A quantum dot of 21 unit cubes in four layers

Layer 1:
· · · ·
· · · ·
A · · ·
· · · ·

Layer 2:
· B · ·
C D E ·
F G H I
J K L ·

Layer 3:
· · · ·
· M N ·
O P Q ·
R S T ·

Layer 4:
· · · ·
· · · ·
· U · ·
· · · ·

Layers are stacked along z, with x to the right and y up the page. Bound the lowest eigenvalue λ of the continuum −∇² in the union of A to U, with ψ = 0 on its surface. Where is the coarse lower bound's slack?

Bounds are rounded outwards (lower ones down, upper ones up). Gaps come from the printed bounds.

Enlarging the dot lowers λ, so the enclosing 4×4×4 box gives λ ≥ π²(1/16 + 1/16 + 1/16) ≥ 1.850. The ball of the same volume 21, with a radius just under 1.7115, lies lower too (Faber–Krahn), so λ ≥ π²/1.7115² ≥ 3.369. Along a wall-to-wall chord of length ℓ, the kinetic energy is at least π²/ℓ² per unit probability. Summed over the axis-parallel chords through a point, 1/ℓ² is 1/16 + 1/16 + 1/9 = 17/72 in G; 1/16 + 1/9 + 1/9 = 41/144 in F; 1/9 + 1/9 + 1/9 = 1/3 in P; 1/16 + 1/9 + 1/4 = 61/144 in D, H and K; 1/9 + 1/9 + 1/4 = 17/36 in E, J, L, O, Q, S and T; 1/9 + 1/4 + 1/4 = 11/18 in M, N and R; and no less in A, B, C, I and U. So λ ≥ 17π²/72 ≥ 2.330.

A plane section, which costs at least its own lowest level (certified separately), can replace two of the chords. Each cube then pays for its section and for the chord normal to it.

normal | sections and their lower bounds | a cheapest cube | λ ≥
x | BDGKMPSU 3.21; EHLNQT 3.56; ACFJOR 4.31; I 19.73 | G: 3.21 + π²/16 | 3.82
y | AFGHIOPQU 3.14; JKLRST 3.56; CDEMN 4.69; B 19.73 | G: 3.14 + π²/16 | 3.75
z | BCDEFGHIJKL 2.02; MNOPQRST 2.72; A, U 19.73 | F: 2.02 + π²/9 | 3.11

The inscribed 2×3×2 box DEGHKLMNPQST gives λ ≤ 11π²/18 ≤ 6.032. A better trial state mixes the normalized ground states of three boxes, each extended by zero: u₁ on DEGHKLMNPQST (2×3×2, level 6.032), u₂ on FGHJKLOPQRST (3×2×2, level 6.032) and u₃ on CDEFGHJKL (3×3×1, level 12.07). Where they overlap, (∫uᵢuⱼ, ∫∇uᵢ·∇uⱼ) is (0.656, 3.06) for u₁u₂; (0.486, 2.27) for u₁u₃ and u₂u₃. These are rounded to the safe side, and ψ = 10u₁ + 10u₂ + u₃ has ∫ψ² ≥ 351.64 and ∫|∇ψ|² ≤ 1921.27, so λ ≤ 5.464.

Hersch's method gives each shared face its own number p, and adds p∫ψ² over that face to the energy on one side and −p∫ψ² on the other, which changes nothing in total. Each cube then separates into intervals with these Robin coefficients at their ends (∞ at walls), and λ is at least the lowest cube's level. The table gives each interval's two coefficients and its ground state, with rounded constants and coordinates measured within the cube, and adds up the exact levels, each rounded down.

cube | x ends: ground state | y | z | level ≥
A | (∞, ∞): sin(πx) | (∞, ∞): sin(πy) | (∞, −3.8): sinh(3.80z) | 9.86 + 9.86 − 14.42 = 5.30
B | (∞, ∞): sin(πx) | (−3.8, ∞): sinh(3.80(1−y)) | (∞, ∞): sin(πz) | 9.86 − 14.42 + 9.86 = 5.30
C | (∞, −1.8): sinh(1.68x) | (−1.7, ∞): sinh(1.55(1−y)) | (∞, ∞): sin(πz) | −2.82 − 2.42 + 9.86 = 4.62
D | (1.8, 0.4): cos(1.26x − 0.96) | (−0.8, 3.8): sinh(0.141(1−y) + 0.037) | (∞, 0.3): sin(1.74z) | 1.59 − 0.03 + 3.03 = 4.59
E | (−0.4, ∞): sin(1.26(1−x)) | (−0.8, ∞): sin(0.759(1−y)) | (∞, 0): sin(πz/2) | 1.59 + 0.57 + 2.46 = 4.62
F | (∞, −0.6): sin(1.05x) | (0.5, 1.7): cos(1.29y − 0.37) | (3.8, 0.2): sin(1.37z + 0.35) | 1.10 + 1.66 + 1.87 = 4.63
G | (0.6, 0.5): cos(1.00x − 0.54) | (0.5, 0.8): cos(1.08y − 0.44) | (∞, 0): sin(πz/2) | 1.00 + 1.15 + 2.46 = 4.61
H | (−0.5, 3.8): sin(0.807(1−x) + 0.21) | (0.7, 0.8): cos(1.15y − 0.55) | (∞, 0.1): sin(1.63z) | 0.65 + 1.32 + 2.66 = 4.63
I | (−3.8, ∞): sinh(3.80(1−x)) | (∞, ∞): sin(πy) | (∞, ∞): sin(πz) | −14.42 + 9.86 + 9.86 = 5.30
J | (∞, −0.6): sin(1.05x) | (∞, −0.5): sin(1.17y) | (∞, −0.1): sin(1.50z) | 1.10 + 1.35 + 2.26 = 4.71
K | (0.6, 0.5): cos(1.00x − 0.54) | (∞, −0.5): sin(1.17y) | (∞, −0.1): sin(1.50z) | 1.00 + 1.35 + 2.26 = 4.61
L | (−0.5, ∞): sin(1.17(1−x)) | (∞, −0.7): sin(0.921y) | (∞, 0): sin(πz/2) | 1.35 + 0.84 + 2.46 = 4.65
M | (∞, 0.6): sin(1.88x) | (−1.2, ∞): sinh(0.790(1−y)) | (−0.3, ∞): sin(1.35(1−z)) | 3.53 − 0.63 + 1.82 = 4.72
N | (−0.6, ∞): sin(1.05(1−x)) | (−0.6, ∞): sin(1.05(1−y)) | (0, ∞): cos(πz/2) | 1.10 + 1.10 + 2.46 = 4.66
O | (∞, −1.3): sinh(0.978x) | (0.6, ∞): sin(1.88(1−y)) | (−0.2, ∞): sin(1.43(1−z)) | −0.96 + 3.53 + 2.05 = 4.62
P | (1.3, 0.5): cos(1.21x − 0.82) | (0.7, 1.2): cos(1.26y − 0.51) | (0, 3.8): cos(1.25z) | 1.46 + 1.59 + 1.56 = 4.61
Q | (−0.5, ∞): sin(1.17(1−x)) | (0.6, 0.6): cos(1.04y − 0.52) | (−0.1, ∞): sin(1.50(1−z)) | 1.35 + 1.08 + 2.26 = 4.69
R | (∞, −0.7): sin(0.921x) | (∞, −0.6): sin(1.05y) | (0.1, ∞): sin(1.63(1−z)) | 0.84 + 1.10 + 2.66 = 4.60
S | (0.7, 0.6): cos(1.08x − 0.57) | (∞, −0.7): sin(0.921y) | (0.1, ∞): sin(1.63(1−z)) | 1.16 + 0.84 + 2.66 = 4.66
T | (−0.6, ∞): sin(1.05(1−x)) | (∞, −0.6): sin(1.05y) | (0, ∞): cos(πz/2) | 1.10 + 1.10 + 2.46 = 4.66
U | (∞, ∞): sin(πx) | (∞, ∞): sin(πy) | (−3.8, ∞): sinh(3.80(1−z)) | 9.86 + 9.86 − 14.42 = 5.30

Hence λ ≥ 4.59, set by D, which beats the planes' 3.82. Subdividing tightens this. Each row below uses the optimal p on its grid for the lower bound, and Rayleigh–Ritz with piecewise triquadratic functions for the upper one. Graded parts grow as 1:3:5 from both ends.

parts per side | numbers p | functions | lower | upper | gap/upper | time
1 | 34 | 75 | 4.65 | 5.00 | 7.0% | 10 ms
2 equal | 388 | 927 | 4.74 | 4.94 | 4.0% | 50 ms
4 equal | 3568 | 8991 | 4.824 | 4.918 | 1.9% | 0.7 s
4 graded | 3568 | 8991 | 4.849 | 4.912 | 1.3% | 0.8 s
6 graded | 12564 | 32255 | 4.875 | 4.908 | 0.67% | 13 s

With undivided cubes, the best p makes all 21 levels equal, and their Lagrange multipliers act as probabilities. On the best trial state the 21 inequalities have a total slack of 4.908 − 4.65 ≈ 0.26. The shares, uncertified, are:

cube | multiplier | trial probability | slack
P | 20.7% | 19.5% | 38.5%
G | 17.4% | 18.6% | 7.6%
H | 8.0% | 8.5% | 9.0%
Q | 7.7% | 8.2% | 1.8%
S | 7.1% | 7.8% | 1.2%
K | 6.6% | 7.6% | 0.2%
D | 5.1% | 4.2% | 10.5%
F | 5.1% | 4.2% | 13.3%
M | 3.9% | 3.3% | 4.9%
O | 3.5% | 3.2% | 4.7%
T | 2.4% | 2.9% | 0.1%
L | 2.4% | 2.8% | 0.3%
E | 2.3% | 2.3% | 0.4%
N | 2.4% | 2.2% | 0.4%
J, R (each) | 2.1% | 2.1% | 0.3%
C | 0.5% | 0.3% | 2.3%
U | 0.4% | 0.2% | 2.1%
I | 0.1% | <0.1% | 1.0%
A | 0.1% | <0.1% | 0.8%
B | 0.1% | <0.1% | 0.3%